Finite-size gap criteria for a qutrit chain with a matrix-product ground state

On an infinite chain with the states |0⟩, |1⟩, |2⟩, Ω has amplitudes ⋯A(s₁)A(s₂)⋯, where
A(0) = [[1,−2], [−2,1]]
A(1) = [[1,1], [−2,2]]
A(2) = [[1,−1], [1,−1]]
In H = Σhᵢ, each h projects 2 adjacent sites on the kernel of their density matrix in Ω. Bound the bulk gap Δ.

All bounds are rounded outwards (lower ones down, upper ones up). The percentage width comes from the printed bounds, as does the percentage after “at least”, which is rounded down.

The entries of A(s₁)A(s₂) give the 2-site states that occur in Ω:
(1,1): 5|00⟩ + 5|01⟩ − |02⟩ − |10⟩ − |11⟩ + 2|12⟩ + 3|20⟩ + 3|21⟩
(1,2): −4|00⟩ − 3|01⟩ + |02⟩ − |10⟩ + 3|11⟩ − 2|12⟩ − 3|20⟩ − |21⟩
(2,1): −4|00⟩ − 4|01⟩ − |02⟩ − 6|10⟩ − 6|11⟩ + 3|20⟩ + 3|21⟩
(2,2): 5|00⟩ + |02⟩ + 6|10⟩ + 2|11⟩ − 3|20⟩ − |21⟩
They span 4 of 9 dimensions. Products of length 2 span all 2×2 matrices and 3 sites have exactly 4 zero-energy states. So on any longer stretch those differ only by their end indices, and Ω is the infinite chain's only one. The range of h is the orthogonal complement, spanned by these vectors:
|22⟩
|01⟩ − |02⟩ − |11⟩ − 2|12⟩ − |20⟩; |01⟩ + 2|02⟩ − |11⟩ − 2|12⟩; 2|00⟩ + |02⟩ − 3|10⟩ − |11⟩ + |12⟩ − 2|20⟩ − 3|21⟩; 2|00⟩ − 3|01⟩ − 2|02⟩ + 3|11⟩ − 3|12⟩ + 5|20⟩ − |21⟩

H² is H plus anticommutators, and only those of overlapping terms can be negative. Projectors obey {h₁,h₂} ≥ −c(h₁ + h₂), where c² is the largest eigenvalue x < 1 of h₁h₂. Its distinct blocks with such an x above 0:
On the 26 states connected to |000⟩ h₁ and h₂ have ranks 14 and 14; x = 0.704
So c ≤ 0.84: H² ≥ (1 − 2c)H has coefficient −0.68 and fails.

Finite-size criteria. Let εₘ be the least nonzero level of m consecutive terms. Here ε₅ ≥ 0.1611, so for weights wⱼ the translates of (Σwⱼhⱼ)² sum to at least ε₅(Σwⱼ)²H/5, by Cauchy–Schwarz. That sum counts the products of terms n apart with weight qₙ = Σwⱼwⱼ₊ₙ. Compared with q₁H², it lacks only products of commuting terms, which are ≥ 0, and h² = h bounds its excess.
Knabe's flat weights: w = (1, 1, 1, 1, 1), q = (5, 4, 3, 2, 1), so 4H² + H ≥ (5²/5)·0.1611H, which is empty unless ε₅ > 1/5.
Gosset and Mozgunov's j(m + 1 − j): w = (5, 8, 9, 8, 5), q = (259, 224, 154, 80, 25), so 224H² + 35H ≥ (35²/5)·0.1611H, and Δ ≥ 0.0199.

The transfer map E(X) = ΣA(s)XA(s)ᵀ is [[3,−2,−2,6], [−3,2,1,1], [−3,1,2,1], [9,−7,−7,6]] on X₁₁,X₁₂,X₂₁,X₂₂. From (x − 1)(x − 13)(x² + x + 6) = 0 its top eigenvalue is λ = 13, with left eigenvector L = [[3,−2], [−2,2]] and right R = [[7,−1], [−1,11]]. The next in modulus is 2.45e^(±0.57πi), so the correlation length is 0.599.

One site has density matrix [[415,202,32], [202,176,−4], [32,−4,20]]/611. A single mode Σₓe^(ikx)(Oₓ − ⟨O⟩)Ω is orthogonal to Ω, so Δ is at most its energy f/S, where f and S are the Fourier sums over all x of ⟨O₀†HOₓ⟩ and of the connected Cₓ = ⟨O₀†Oₓ⟩. Cₓ and S come from unrounded values:
O | ⟨O⟩ | C₀, C₁, C₂ | f | k | S | Δ ≤
|0⟩⟨0| | 415/611 | 0.218, −0.00420, 0.0243 | 0.1734 + 0.03340 cos k | π | 0.2767 | 0.506
|0⟩⟨1| | 202/611 | 0.179, 0.0478, −0.000138 | 0.1478 + 0.06754 cos k | 0 | 0.2765 | 0.779
|0⟩⟨2| | 32/611 | 0.0300, −0.0103, 0.00140 | 0.0189 − 0.00991 cos k | π | 0.0531 | 0.543
|1⟩⟨0| | 202/611 | 0.570, 0.0478, −0.000138 | 0.295 + 0.0504 cos k | 2π/3 | 0.524 | 0.515
|1⟩⟨1| | 176/611 | 0.205, −0.0246, 0.0177 | 0.1639 + 0.003828 cos k | π | 0.2894 | 0.554
|1⟩⟨2| | −4/611 | 0.0327, 0.00902, −0.00159 | 0.02306 + 0.007928 cos k | π/3 | 0.04319 | 0.626
|2⟩⟨0| | 32/611 | 0.676, −0.0103, 0.00140 | 1.07 + 0.0139 cos k | π | 0.700 | 1.51
|2⟩⟨1| | −4/611 | 0.288, 0.00902, −0.00159 | 0.454 + 0.0516 cos k | π | 0.267 | 1.51
|2⟩⟨2| | 20/611 | 0.0317, −0.00107, −0.000297 | 0.0485 − 0.00623 cos k | 0 | 0.0291 | 1.46
Optimizing a plane wave of one tensor B that replaces the A's on 1, 2, 3, 4, 5 sites (8, 24, 72, 216, 648 parameters, 2 s) gives Δ ≤ 0.1928, 0.19099, 0.190898, 0.190895, 0.190895 at k = 13π/24.

The lower bounds from each length follow, except Knabe's, which is never positive. A semidefinite program also finds a γ for which H² − γH splits into positive m-term pieces and positive distant products, so Δ ≥ γ.
m | largest matrix | εₘ ≥ | Gosset–Mozgunov | unknowns in the program | γ | seconds
2 | 26 | 0.1608 | none | 11 | 0.0862 | 0.02
3 | 80 | 0.1608 | none | 254 | 0.1892 | 0.1
4 | 242 | 0.1611 | none | 2927 | 0.190817 | 8
5 | 728 | 0.1611 | 0.0199 | – | not run | 0.4

So 0.190817 ≤ Δ ≤ 0.190895, a width of 0.041% of the upper bound. The level ε₅ ≤ 0.1612, with 46, 50, 3, 1, <1% of its energy on successive terms, lies at least 15% below Δ: the ends put it inside the bulk gap.

Multiplying A(0) by t and rebuilding h gives these brackets, from γ on 3 terms and B on 4 sites:
t | correlation length | Δ
1/3 | 2.61 | 0 to 0.0220
1/2 | 1.70 | 0.00737 to 0.0599
1 | 0.599 | 0.189 to 0.191
2 | 0.796 | 0.0587 to 0.0652
3 | 0.865 | 0.0104 to 0.0247